Temple's bound by hand for the lowest Pᵉ level of charges −3, −1, +9 with masses 3, 2, ∞

Particles 1, 2 and 3 have charges −3, −1, +9 and masses 3, 2, ∞, and move in continuous space. With ħ = 1,
H = p₁²/6 + p₂²/4 − 27/r₁ − 9/r₂ + 3/r₁₂,
where r₁ and r₂ are measured from particle 3.
The Pᵉ sector has L = 1 and even parity. It has no s orbitals, so its continuum starts at E∞ = −273.375, the 2p energy of the pair (1, 3). Enclose its lowest level E₁ with a single exponential, relative to the binding energy B = E∞ − E₁.

Bounds are rounded outwards (lower ones down, upper ones up). Gaps and the final percentages come from the printed numbers.

The next level. Removing the positive term 3/r₁₂ lowers the first levels to −293.625 (2p2p), −282.375 (2p3p), −278.4375 (2p4p) and −276.615 (2p5p). On 2p2p, 2p3p and 2p4p, r₁₂ has the matrix D ≈ [0.28577, −0.096399, −0.040062; −0.096399, 0.69803, −0.20788; −0.040062, −0.20788, 1.2798], and by Cauchy–Schwarz 1/r₁₂ is at least the operator that is D⁻¹ on them and 0 elsewhere (Bazley's projection). Adding 3D⁻¹ to their energies gives [−282.4549, 1.7304, 0.6307; 1.7304, −277.5906, 0.8313; 0.6307, 0.8313, −275.9386], with eigenvalues −283.025, −277.609 and −275.350. 2p5p and the higher states stay put, so, rounding down, E₂ ≥ −277.61. With no level in between, (H − E₁)(H + 277.61) ≥ 0, which is Temple's E₁ ≥ ⟨H⟩ − σ²/(−277.61 − ⟨H⟩) for a state with ⟨H⟩ < −277.61 and variance σ².

An uncorrelated function. Take φ = A exp(−40.5r₁ − 6r₂), with wⱼ = xⱼ + iyⱼ, A = w₁z₂ − z₁w₂ and θᵢ the angle at particle i:
Hφ/φ = −282.375 − 3/r₂ + 3/r₁₂.
Here ⟨1/r₂⟩ = 3 and ⟨1/r₁₂⟩ ≈ 2.93955, so ⟨H⟩ ≈ −282.3750 − 9.0000 + 8.8187 = −282.5563, which rounds up to −282.556. Also ⟨1/r₁₂²⟩ ≈ 11.3511, ⟨1/r₂²⟩ = 12 and ⟨1/(r₂r₁₂)⟩ ≈ 11.4690. The covariances of 1/r₂ and 1/r₁₂ are
[3.00000, 2.65035; 2.65035, 2.71015].
Weighted by the coefficients in Hφ/φ, the diagonal gives 27.000 + 24.391 and the cross terms −47.706, so σ² ≈ 3.685. Subtracting 3.685/4.946 gives −283.302 ≤ E₁ ≤ −282.556.

A correlated function. Take φ = A exp(−40.5r₁ − 6.5r₂ + 0.2r₁₂):
Hφ/φ ≈ −283.9542 − 2.5/r₂ + 8/(3r₁₂) + 2.7 cos θ₁ + 0.65 cos θ₂.
Here ⟨1/r₂⟩ ≈ 3.152, ⟨1/r₁₂⟩ ≈ 3.078, ⟨cos θ₁⟩ ≈ 0.1570 and ⟨cos θ₂⟩ ≈ 0.9779, so ⟨H⟩ ≈ −283.9542 − 7.8800 + 8.2080 + 0.4239 + 0.6356 = −282.5667, which rounds up to −282.566. The covariances of 1/r₂, 1/r₁₂, cos θ₁ and cos θ₂ are
[3.319, 2.892, 0.1428, −0.05229; 2.892, 2.952, −0.007665, −0.04776; 0.1428, −0.007665, 0.1960, −0.002358; −0.05229, −0.04776, −0.002358, 0.002119].
Weighted by the coefficients in Hφ/φ, the diagonal gives 20.74 + 20.99 + 1.43 + 0.0009 and the cross terms −40.60, so σ² ≈ 2.56. Subtracting 2.56/4.956 gives −283.083 ≤ E₁ ≤ −282.566.

For scale, a separate calculation with 111 Hylleraas terms gives −282.578116 ≤ E₁ ≤ −282.578082, whose upper end gives B ≈ 9.20. These are several choices of exp(−αr₁ − βr₂ + γr₁₂), some tuned on a coarse grid:
choice | α, β, γ | E₁ ≤ | σ² | E₁ ≥ | gap/B
hydrogenic | 40.5, 9, 0 | −280.6919 | 49.95 | −296.9 | 1.8
tuned for ⟨H⟩ at γ = 0 | 40.5, 6, 0 | −282.556 | 3.685 | −283.302 | 0.081
tuned for Temple at γ = 0 | 40.5, 6, 0 | −282.556 | 3.685 | −283.302 | 0.081
tuned for ⟨H⟩ | 40.5, 6.5, 0.25 | −282.5678 | 2.73 | −283.119 | 0.060
tuned for Temple | 40.5, 6.5, 0.2 | −282.566 | 2.56 | −283.083 | 0.056
exact cusps | 40.5, 9, 1.8 | −281.858 | 111.8 | −308.2 | 2.9

One more term, ψ = (1 + t f) A exp(−40.5r₁ − 6.5r₂ + 0.2r₁₂), with t chosen for the lower bound:
f | t | E₁ ≤ | σ² | E₁ ≥ | gap/B
r₁₂² | −0.084 | −282.561 | 2.36 | −283.038 | 0.052
r₁r₂ cos θ₃ | 0.21 | −282.5675 | 2.25 | −283.022 | 0.049
r₂² | 1.1 | −282.469 | 2.68 | −283.021 | 0.060
The table leaves out f = r₁₂, (r₁ − r₂)², r₁r₂, r₁, r₂ and (r₁₂ − r₂), each of which removes under 3% of the lower bound's error. For f = r₂², in Lehmann's form, E₁ ≥ −277.61 + ‖(H + 277.61)ψ‖²/⟨ψ|H + 277.61|ψ⟩ ≈ −277.61 − (27.13 + 9.866t + 1.122t²)/(4.957 + 1.928t + 0.1594t²), which at t = 1.1 is at least −283.021.

Measured from −282.578082, that function's upper bound is 1.2% of B higher and its lower bound 4.8% lower, against 120% without repulsion. Bazley's small matrix itself gives E₁ ≥ −283.03, which is 4.9% lower.